A ring of 15 squares around 1/3 of a flux quantum

· · A B ·
C D E F ·
G ○ ○ H I
J K L M ·
N O · · ·

A flux f = 1/3 threads the hole ○, and the lettered unit squares are field-free, with Neumann walls. Bound the lowest eigenvalue λ₁ of the continuum magnetic Laplacian.

Bounds, including those on the difference between two levels, are rounded outwards (lower ones down, upper ones up). Gaps and that difference come from the printed bounds.

For an upper bound, let ψ have constant modulus, and let its phase change only across the strips from the hole to the outside: D, G and L of length 1; AE, HI and KO of length 2. They add like resistors, to Σ1/length = 9/2, so λ₁ ≤ (2π/3)²/(15×9/2) ≤ 0.0650.

From below, split ψ into its means on the squares and a remainder, which costs at least π². That gives 1/λ₁ ≤ 1/a + 1/π², where a is the lowest level of the squares' graph Laplacian, with the phase 2π/3 on JK and NO. Less 0.0301, that matrix has these Gaussian pivots:

square | neighbours | diagonal | pivot
A | B E | 1.9699 | 1.970
B | A F | 1.9699 | 1.462
C | D G | 1.9699 | 1.970
D | C E | 1.9699 | 1.462
E | A D F | 2.9699 | 1.602
F | B E H | 2.9699 | 1.153
G | C J | 1.9699 | 1.137
H | F I M | 2.9699 | 2.046
I | H | 0.9699 | 0.481
J | G K N | 2.9699 | 2.042
K | J L O | 2.9699 | 2.480
L | K M | 1.9699 | 1.567
M | H L | 1.9699 | 0.345
N | J O | 1.9699 | 1.309
O | K N | 1.9699 | 0.0013

All 15 are positive, so a > 0.0301 and λ₁ ≥ 0.0300. On Crouzeix–Raviart triangles of diameter h:

h | edges | Liu's bound | linear Ritz | gap/Ritz | time
1 | 103 | 0.0333 | 0.0433 | 23% | 10 ms
1/2 | 386 | 0.0358 | 0.0399 | 10% | 30 ms
1/4 | 1492 | 0.0369 | 0.0386 | 4.4% | 60 ms
1/8 | 5864 | 0.03744 | 0.03808 | 1.7% | 0.2 s

Given Liu's bound on a higher level, Lehmann–Goerisch with quartic elements encloses two.

f | graph bound | given | λ₁ | λ₂ | strips' bound
1/16 | 0.00107 | λ₃ ≥ 0.44 | 0.001351 to 0.001352 | 0.2354 to 0.2355 | π²/4320 ≤ 0.00229
1/8 | 0.00430 | λ₃ ≥ 0.458 | 0.005395 to 0.005396 | 0.2200 to 0.2201 | π²/1080 ≤ 0.00914
1/4 | 0.0170 | λ₃ ≥ 0.51 | 0.02142 to 0.02143 | 0.1753 to 0.1755 | π²/270 ≤ 0.0366
1/3 | 0.0300 | λ₃ ≥ 0.549 | 0.03775 to 0.03776 | 0.1432 to 0.1433 | 8π²/1215 ≤ 0.0650
3/8 | 0.0377 | λ₃ ≥ 0.566 | 0.04749 to 0.04750 | 0.1276 to 0.1277 | π²/120 ≤ 0.0823
7/16 | 0.0507 | λ₃ ≥ 0.587 | 0.06372 to 0.06374 | 0.1056 to 0.1057 | 49π²/4320 ≤ 0.112
1/2 | 0.0618 | λ₃ ≥ 0.595 | 0.07717 to 0.07718 | 0.09021 to 0.09023 | 2π²/135 ≤ 0.147

At f = 1/2 they avoid crossing by 0.0130 to 0.0131, and the lower quartic state has these probabilities, in percent and uncertified:

   ·    · 10.5 11.7    ·
 1.0  4.0  8.9 11.5    ·
 0.2    ○    ○ 11.5 12.9
 1.5  3.4  6.9 10.1    ·
 2.6  3.3    ·    ·    ·